Delsarte–Yudin bounds for 64 particles on the sphere S² with the softened repulsion 1/(r² + 0.06)²

N = 64 classical particles lie on the unit sphere in ℝ³, and r is the chord between two. The energy E sums 1/(r² + 0.06)² over all 2016 pairs, and E₀ is its minimum.

Bounds are rounded outwards (lower ones down, upper ones up). Gaps come from the printed bounds, and shares of the gap are rounded so that they add up.

With t = x·y = 1 − r²/2, a pair has f(t) = 1/(2.06 − 2t)². The zonal polynomials of S² are P₁ = t, P₂ = (3t² − 1)/2, P₃ = (5t³ − 3t)/2, P₄ = (35t⁴ − 30t² + 3)/8, P₅ = (63t⁵ − 70t³ + 15t)/8, P₆ = (231t⁶ − 315t⁴ + 105t² − 5)/16, … By the addition theorem, each structure factor S_k = 1 + (1/32) Σ_pairs P_k(t) is a sum of squares. For h = Σ c_k P_k,
E = 2048 c₀ − 32 h(1) + Σ_pairs (f − h) + 32 Σ_(k≥1) c_k S_k,
so E₀ ≥ 2048 c₀ − 32 h(1) if h ≤ f and c₁, c₂, … ≥ 0.

Where should h touch f? The uniform moments are ⟨t^j⟩ = 0, 1/3, 0, 1/5, 0, 1/7, 0, 1/9, 0, … If S₁ to S_m vanished, a particle's 63 partners would have Σ t^j = 64⟨t^j⟩ − 1 = −1, 61/3, −1, 59/5, −1, 57/7, −1, 55/9, −1, … up to j = m. Rule m, the Gauss or Radau quadrature for these sums, puts w partners at each root t of a polynomial. As f's derivatives are nonnegative, its Hermite interpolant there is an h ≤ f. Each has c_k ≥ 0, and proves E₀ ≥ 32 Σ w f. The last column is the rule's own 1 + Σ w P_(m+1)(t), which no real configuration can make negative. The table skips some m, and its entries are calculated from the unrounded t and w.
m | polynomial | t (w) | f(t) | lower bound | S_(m+1)
1 | 63t + 1 | −0.016 (63) | 0.2286 | 460 | −30
2 | (t + 1)(93t − 29) | −1 (15.74), 0.312 (47.26) | 0.06067, 0.4847 | 763 | −33
3 | 90t² + 3t − 29 | −0.585 (31.46), 0.551 (31.54) | 0.09590, 1.091 | 1197 | −23
4 | (t + 1)(145t² − 52t − 29) | −1 (6.98), −0.303 (32.22), 0.661 (23.79) | 0.06067, 0.1408, 1.837 | 1557 | −24
5 | 275t³ + 15t² − 159t − 3 | −0.779 (17.44), −0.019 (27.92), 0.743 (17.64) | 0.07640, 0.2273, 3.039 | 1961 | −18
7 | 420t⁴ + 35t³ − 345t² − 15t + 33 | −0.864 (10.88), −0.355 (20.41), 0.311 (20.45), 0.825 (11.26) | 0.06967, 0.1304, 0.4832, 5.945 | 2568 | −15
10 | (t + 1)(3927t⁵ − 1155t⁴ − 3570t³ + 770t² + 595t − 55) | −1 (1.72), −0.810 (9.88), −0.412 (15.01), 0.087 (16.16), 0.554 (13.11), 0.875 (7.12) | 0.06067, 0.07387, 0.1203, 0.2810, 1.104, 10.36 | 3055 | −11
12 | (t + 1)(4719t⁶ − 792t⁵ − 5445t⁴ + 720t³ + 1485t² − 120t − 55) | −1 (1.22), −0.863 (7.18), −0.567 (11.47), −0.169 (13.56), 0.254 (13.11), 0.626 (10.36), 0.886 (6.09) | 0.06067, 0.06977, 0.09808, 0.1739, 0.4154, 1.533, 12.04 | 3158.8 | −5.9
13 | degree 7 | −0.955 (3.66), −0.771 (7.99), −0.468 (11.1), −0.094 (12.53), 0.295 (12.05), 0.640 (9.73), 0.887 (5.93) | 0.06345, 0.07711, 0.1113, 0.1978, 0.4625, 1.640, 12.31 | 3170.9 | 0
The rule for m = 14 is the same. Rule 13 has S₁₅ = 15, S₁₆ = 1.8, S₁₇ = −5.8, S₁₈ = 1.0, S₁₉ = −0.90.

For an explicit h of degree 5, round the nodes to −0.8, −0.8, 0, 0, 0.7, 0.7 (doubled where h is tangent). Calculated unrounded and shown to 4 decimals, f's divided differences are
order 0: 0.0747, 0.0747, 0.2356, 0.2356, 2.2957, 2.2957
order 1: 0.0816, 0.2012, 0.4576, 2.9429, 13.9132
order 2: 0.1496, 0.3204, 3.5505, 15.6719
order 3: 0.2135, 2.1534, 17.3163
order 4: 1.2932, 10.1086
order 5: 5.8769
h = 0.0747 + 0.0816(t + 0.8) + 0.1496(t + 0.8)² + 0.2135(t + 0.8)²t + 1.2932(t + 0.8)²t² + 5.8769(t + 0.8)²t²(t − 0.7)
= 0.2356 + 0.4576t − 1.314t² − 0.5382t³ + 6.5825t⁴ + 5.8769t⁵
= 1.1142 + 2.6533 P₁ + 2.8854 P₂ + 2.3967 P₃ + 1.5046 P₄ + 0.7463 P₅.
Here f − h = (t + 0.8)²t²(t − 0.7)² f⁽⁶⁾(ξ)/720 ≥ 0, h(1) = 11.3 and E₀ ≥ 1920.

Rule 13 violates S₁₇ ≥ 0. Linear programs go further, with h ≤ f proved in interval arithmetic.
degree | k > 13 held at S_k ≈ 0 | nearest shells t (w) with w ≥ 0.01, uncertified | lower bound | next S_k ≤ −0.002 (k ≤ 36) | seconds
17 | 17 | 0.306 (11.54), 0.642 (9.59), 0.888 (5.91) | 3172.4 | S₁₈ = −3.9 | 0.06
18 | 17, 18 | 0.314 (11.04), 0.643 (9.52), 0.888 (5.9) | 3172.7 | S₁₉ = −6.0 | 0.08
19 | 17, 18, 19 | 0.366 (7.27), 0.648 (9.15), 0.888 (5.86) | 3174.8 | S₂₀ = −3.6 | 0.1
20 | 16, 17, 18, 19, 20 | 0.415 (4.62), 0.651 (8.88), 0.888 (5.85) | 3175.4 | S₂₁ = −5.6 | 0.1
36 | 16, 17, 18, 19, 20, 21, 22, 23, 24, 27, 28, 32, 33, 34, 35, 36 | 0.581 (5.16), 0.68 (5.27), 0.889 (5.77) | 3178.8 | – | 0.2

The best of 1000 numerical descents has, numerically, the point group D2, 16 kinds of site and the Delaunay coordinations 5 (×12), 6 (×52), with t from −0.998 to 0.906. Its verified energy gives 3178.8 ≤ E₀ ≤ 3200.1. Relative to the upper bound, the gap is 86% at degree 1, 76% at 2, 63% at 3, 51% at 4, 39% at 5, 20% at 7, 4.5% at 10, 1.3% at 12, 0.91% at 13, 0.87% at 17, 0.86% at 18, 0.79% at 19, 0.77% at 20 and 0.67% at 36.

Of the remaining gap of 21.3, Σ (f − h) supplies 48.5% (all shares are uncertified, and from unrounded values). Here the trial's pairs are assigned to the relaxed optimum's nearest shell in t, for the first 7 of 16:
r | partners, relaxed | partners, trial | share of gap
0.471 | 5.77 | 5.81 | 44.0%
0.800 | 5.27 | 5.19 | 3.7%
0.915 | 5.16 | 5.56 | 0.5%
1.173 | 8.57 | 7.44 | 0.1%
1.270 | 2.22 | 2.88 | under 0.1%
1.334 | 2.63 | 3.25 | under 0.1%
1.486 | 7.81 | 5.56 | under 0.1%
The S_k supply 51.5%, with 24.2% from those that the next table leaves out. Forbidding P_k at degree 36 adds the last column to the relative gap. A 0 means zero within the solvers' tolerance.
k | c_k | relaxed S_k | trial S_k | share of gap | loss
1 | 6.69 | 0 | 0 | 0% | 93%
2 | 9.00 | 0 | 6.6×10⁻⁵ | 0.1% | 82%
10 | 1.52 | 0 | 0.027 | 6.3% | 5.9%
11 | 0.799 | 0 | 0.0077 | 0.9% | 3.3%
12 | 0.338 | 0 | 0.020 | 1.0% | 1.4%
13 | 0.0921 | 0 | 0.53 | 7.4% | 0.32%
14 | 0 | 3.4 | 4.5 | 0% | 0
15 | 0 | 9.3 | 5.8 | 0% | 0
16 | 0.0389 | 0 | 0.87 | 5.1% | 0.0040%
18 | 0.104 | 0 | 0.42 | 6.5% | 0.092%

No slack term can exceed the gap, so a ground state has every r ≥ 0.25 (by interval bounds on the last f − h; the trial's least is 0.433) and S₁ ≤ 21.3/(32c₁) ≤ 0.10, or |Σx| ≤ 2.6.